Intermediate Hamiltonians for the Hulthén potential in two dimensions

In the continuum in two dimensions, H = −½∇² + V(r) in atomic units, with V(r) = −0.3/(e^(0.3r) − 1). Bound the lowest level E with |m| = 1, by splitting off a solvable Coulomb Hamiltonian H₀ and projecting the rest on N functions. Errors, in brackets, are relative to the binding energy.

Bounds are rounded outwards (lower ones down, upper ones up), and the Sturmians' κ and Z in the safe direction. Errors come from the printed numbers.

Write H = H₀ + W with W > 0. By Cauchy–Schwarz, W ≥ Σ|i⟩(B⁻¹)ᵢⱼ⟨j| for any N functions, where Bᵢⱼ = ⟨i|1/W|j⟩. Bazley takes H₀'s lowest eigenstates, so the levels are bounded below by those of an N×N matrix, but capped at the first level of H₀ that is left out. Ritz's upper bound uses ⟨i|W|j⟩ in place of B⁻¹. Integrals and eigenvalues are enclosed in interval arithmetic, and errors are measured from the middle of a validated node count's interval. The tables give that matrix's lowest eigenvalue, the cap, and the resulting bounds.

For |m| = 1, −0.0948730914 < E < −0.0948730913. The base potential −1.05/r leaves W = 1.05/r − 0.3/(e^(0.3r) − 1). H₀'s levels begin −0.245, −0.0882 and −0.045, and its first two reduced radial functions are r^(3/2) e^(−7r/10) and (1 − 7r/25)r^(3/2) e^(−21r/50). In the first, ⟨1/W⟩ ≈ 6.71677, whose inverse 0.148881 replaces ⟨W⟩ ≈ 0.152369. For N = 2, with normalized functions, B ≈ [[6.716767, −0.6723746], [−0.6723746, 10.35331]] and B⁻¹ ≈ [[0.149855, 0.00973205], [0.00973205, 0.0972195]].
N | matrix's lowest | cap | lower | Ritz
1 | −0.09612 | −0.0882 | −0.0962 (1.4%) | −0.0926 (2.4%)
2 | −0.09605 | −0.045 | −0.0961 (1.3%) | −0.09411 (0.80%)
3 | −0.09599 | −49/1800 | −0.0960 (1.2%) | −0.09428 (0.63%)
4 | −0.09597 | −441/24200 | −0.0960 (1.2%) | −0.09434 (0.56%)
6 | −0.09595 | −0.0098 | −0.0960 (1.2%) | −0.09439 (0.51%)

Bound Coulomb states are not complete, but the Sturmians Sₙ, which are r^(3/2) e^(−κr) times Laguerre polynomials orthonormal in the weight 1/r, are. With a base −Z/r, they make H₀ + ½κ² diagonal, with entries κ(n + 1.5) − Z for n = 0, 1, …. Projecting W on Sₙ/r then proves E ≥ −½κ² if that diagonal plus B⁻¹ is positive, and no omitted entry is negative. Any Z ≥ 1 keeps W positive, and Z is taken about as large as the omitted entries allow. The Ritz column uses its own κ, at which −½κ² is its result. For N = 1, κ = 0.446 and Z = 1.11 give the entries −0.441 and 0.005, and B⁻¹ ≈ 0.441297 lifts the first to 0.00030. For N = 2, κ = 0.43631 and Z = 1.52 give the entries −0.865535, −0.429225 and 0.007085. Then B ≈ [[1.1241579, 0.20201717], [0.20201717, 1.0213146]], and the sum [[0.0568052, −0.182440], [−0.182440, 0.585992]] has determinant 3.0×10⁻⁶.
N | κ | Z | lower | Sturmian Ritz | time
1 | 0.446 | 1.11 | −0.0995 (4.9%) | −0.0623 (34%) | 0.4 s
2 | 0.43631 | 1.52 | −0.09519 (0.33%) | −0.0908 (4.3%) | 0.6 s
3 | 0.435652 | 1.96 | −0.094897 (0.025%) | −0.09430 (0.60%) | 0.9 s
4 | 0.435612 | 2.3 | −0.0948790 (0.0062%) | −0.094803 (0.074%) | 1.3 s
6 | 0.43559875 | 3.2 | −0.094873136 (0.000047%) | −0.0948720 (0.0012%) | 1.9 s
From below, two Sturmians beat the best result with six bound states.